Exactly solvable pieces for the mixed-spin (1/2, 3/2) Heisenberg model on the anisotropic kagome lattice, J = (1/3, 1)

Spins 1/2 (A sites) and 3/2 (B sites) sit on the infinite anisotropic kagome lattice. Its 2D cell has three sites (A, B1, B2), and B1(0,1) is B1 shifted by (0,1) cells. Each cell's six bonds form two symmetry classes:
class 1, J₁ = 1/3: A–B1, A–B1(0,1), A–B2, A–B2(−1,1) (making a connected net)
class 2, J₂ = 1: B1–B2, B1–B2(−1,0) (making chains)
H = Σ J Sᵢ·Sⱼ counts each bond once, with ħ = 1. Bound the ground-state energy per site, e.

Decimal bounds are rounded outwards (lower ones down, upper ones up). Gaps and percentages come from the printed numbers.

Let cₖ be the mean of ⟨S·S⟩ over class k. The classes have 4/3 and 2/3 bonds per site, so e = (4/9)c₁ + (2/3)c₂. An operator inequality on a small piece, averaged over its symmetry copies, constrains c₁ and c₂ in any state. Minimizing e under such constraints gives a lower bound. A piece's sites are numbered as listed, and a sum of spins shares its letter with its quantum number.

Single bonds allow −5/4 ≤ c₁ ≤ 3/4 for spins 1/2 and 3/2 and −15/4 ≤ c₂ ≤ 9/4 for spins 3/2 and 3/2, so e ≥ −55/18, with the optimum c = (−5/4, −15/4).

Stars.
(a) On the three-arm star {B1, A, B2, B2(−1,0)}, K = S₂+S₃+S₄ and T = S₁+K give S₁·K = (1/2)T(T+1) − (1/2)K(K+1) − 15/8, with minimum −27/4 at (K, T) = (7/2, 2) (next −21/4 at (5/2, 1), then −15/4 at (3/2, 0) and (7/2, 3)). Its bonds 1–2 (class 1) and 1–3, 1–4 (class 2) give c₁ + 2c₂ ≥ −27/4, which the last optimum's −35/4 violates.
(b) On the four-arm star {B1, A, A(0,−1), B2, B2(−1,0)}, K = S₂+S₃+S₄+S₅ and T = S₁+K give S₁·K = (1/2)T(T+1) − (1/2)K(K+1) − 15/8, with minimum −15/2 at (K, T) = (4, 5/2) (next −6 at (3, 3/2), then −9/2 at (2, 1/2)). Its bonds 1–2, 1–3 (class 1) and 1–4, 1–5 (class 2) give 2c₁ + 2c₂ ≥ −15/2, which the last optimum's −10 violates.
By (a) and (b), e = (2/9)(c₁ + 2c₂) + (1/9)(2c₁ + 2c₂) ≥ −3/2 − 5/6 = −7/3, now at c = (−3/4, −3).

Simplices.
(c) On the triangle {A, B1, B2}, T = S₁+S₂+S₃ gives S₁·S₂ + S₁·S₃ + S₂·S₃ = (1/2)T(T+1) − 33/8, with minimum −15/4 at T = 1/2 (next −9/4 at 3/2, then 1/4 at 5/2). Its bonds 1–2, 1–3 (class 1) and 2–3 (class 2) give 2c₁ + c₂ ≥ −15/4, which the last optimum's −9/2 violates.
The new optimum also rests on a piece of an earlier kind.
(d) On the two-arm star {B1, B2, B2(−1,0)}, K = S₂+S₃ and T = S₁+K give S₁·K = (1/2)T(T+1) − (1/2)K(K+1) − 15/8, with minimum −6 at (K, T) = (3, 3/2) (next −9/2 at (2, 1/2), then −7/2 at (3, 5/2)). Its two bonds of class 2 give 2c₂ ≥ −6, which the last optimum's −6 just meets.
By (d) and (c), e = (2/9)(2c₂) + (2/9)(2c₁ + c₂) ≥ −4/3 − 5/6 = −13/6, now at c = (−3/8, −3).

Pieces with weighted inner bonds.
(e) On the tailed triangle {B1, B2(−1,0), A, B2}, K = S₃+S₄, L = S₂+K and T = S₁+L give 4S₁·L + 3S₃·S₄ = 2T(T+1) − 2L(L+1) + (3/2)K(K+1) − 57/4, with minimum −99/4 at (K, L, T) = (1, 5/2, 1) and (2, 7/2, 2) (next −75/4 at (1, 3/2, 0) and (2, 5/2, 1)). Its bonds 1–3, 3–4 (class 1) and 1–2, 1–4 (class 2), counted with their weights, give 7c₁ + 8c₂ ≥ −99/4, which the last optimum's −213/8 violates.
By (d) and (e), e = (5/63)(2c₂) + (4/63)(7c₁ + 8c₂) ≥ −10/21 − 11/7 = −43/21, now at c = (−3/28, −3).

Trial states give upper bounds.
Point the spins in a plane, with A at 0°, B1 at 95°, B2 at 270° in every cell. Then c₁ = (3/8)cos 90° + (3/8)cos 95° and c₂ = (9/4)cos 175°, so e ≤ −1.5088.
Put B2 down and A and B1 up in every cell. Then 2 of 4 and 2 of 2 bonds are antiparallel, so c = (0, −9/4) and e ≤ −3/2 = −1.5.
On each antiparallel bond of class 2, with i up and j down, now apply exp(−2iθ SˣᵢSʸⱼ), and write s = sin θ, u = cos θ. These gates commute, and a partner of spin S shortens a site's mean spin by u^(2S). Summing 2S over a site's partners gives m = 0 (A) and 6 (B1, B2). With g = uᵐ⁻¹, a gated bond's ⟨S·S⟩ is multiplied by gᵢgⱼ + s(gᵢ + gⱼ), and any other's by u^(2S) for each partner that its ends don't share:
  c₁ = 0
  c₂ = −(9/4)u¹⁰ − (9/2)su⁵
At s = 0.18, c ≈ (0, −2.6543) and e ≤ −1.7695.
Or isolate the bond {B1, B2}, repeated in every cell, and leave the other spin unpolarized. Rotation-averaged ground states make all other bonds vanish. So e ≤ (−15/4)/3 = −5/4 = −1.25.

Each row keeps the pieces above it, except in the last column. Gaps run from the exact fractions above to the −1.7695 of the gated state, relative to its magnitude.
pieces added | inequalities kept for these pieces (the strongest for each left side) | e ≥ | gap | e ≥ from these and single bonds
single bonds | 4 | −3.0556 | 73% | −3.0556
stars | 5 | −2.3334 | 32% | −2.3334
simplices | 1 | −2.1667 | 22% | −2.5000
pieces with weighted inner bonds | 17 | −2.0477 | 16% | −2.0812
The last column also rests on:
  −4c₁ + c₂ ≥ −15/4, from weights 1 (2–3) and −2 (1–2, 1–3) on the triangle {A, B1, B2}
  for simplices, e = (4/9)c₂ + (2/9)(2c₁ + c₂) ≥ −5/3 − 5/6 = −5/2
  for pieces with weighted inner bonds, e = (10/351)(−4c₁ + c₂) + (28/351)(7c₁ + 8c₂) ≥ −25/234 − 77/39 = −487/234
Of the inequalities kept in all rows together, 17 aren't printed above, as no bound in the table needs them.

So −2.0477 ≤ e ≤ −1.7695. The gated state leaves slack 0.6914 in (d) and 3.5156 in (e). Multiplied by 5/63 and 4/63, that is 20% and 80% of the gap of 0.2782. With e ≤ −1.7695, single bonds and the lettered inequalities force −0.822 ≤ c₁ ≤ 0.519; −3.000 ≤ c₂ ≤ −2.106.

Varying J₁ alone also uses:
  16c₁ + 2c₂ ≥ −23/2, from weights 4 (1–2, 1–3, 1–4, 1–5) and 1 (2–3, 4–5) on the bow tie {A, B1, B2, B1(0,1), B2(−1,1)}
  14c₁ + 8c₂ ≥ −51/2, from weights 4 (1–2, 1–3, 1–4, 1–5) and 3 (2–3, 4–5) on the bow tie {B1, A, B2, A(0,−1), B2(−1,0)}
The bound is then a broken line:
J₁ | optimal c | e ≥
0 to 7/8 | (−3/28, −3) | −2 − (1/7)J₁
7/8 to 2 | (−41/100, −247/100) | −247/150 − (41/75)J₁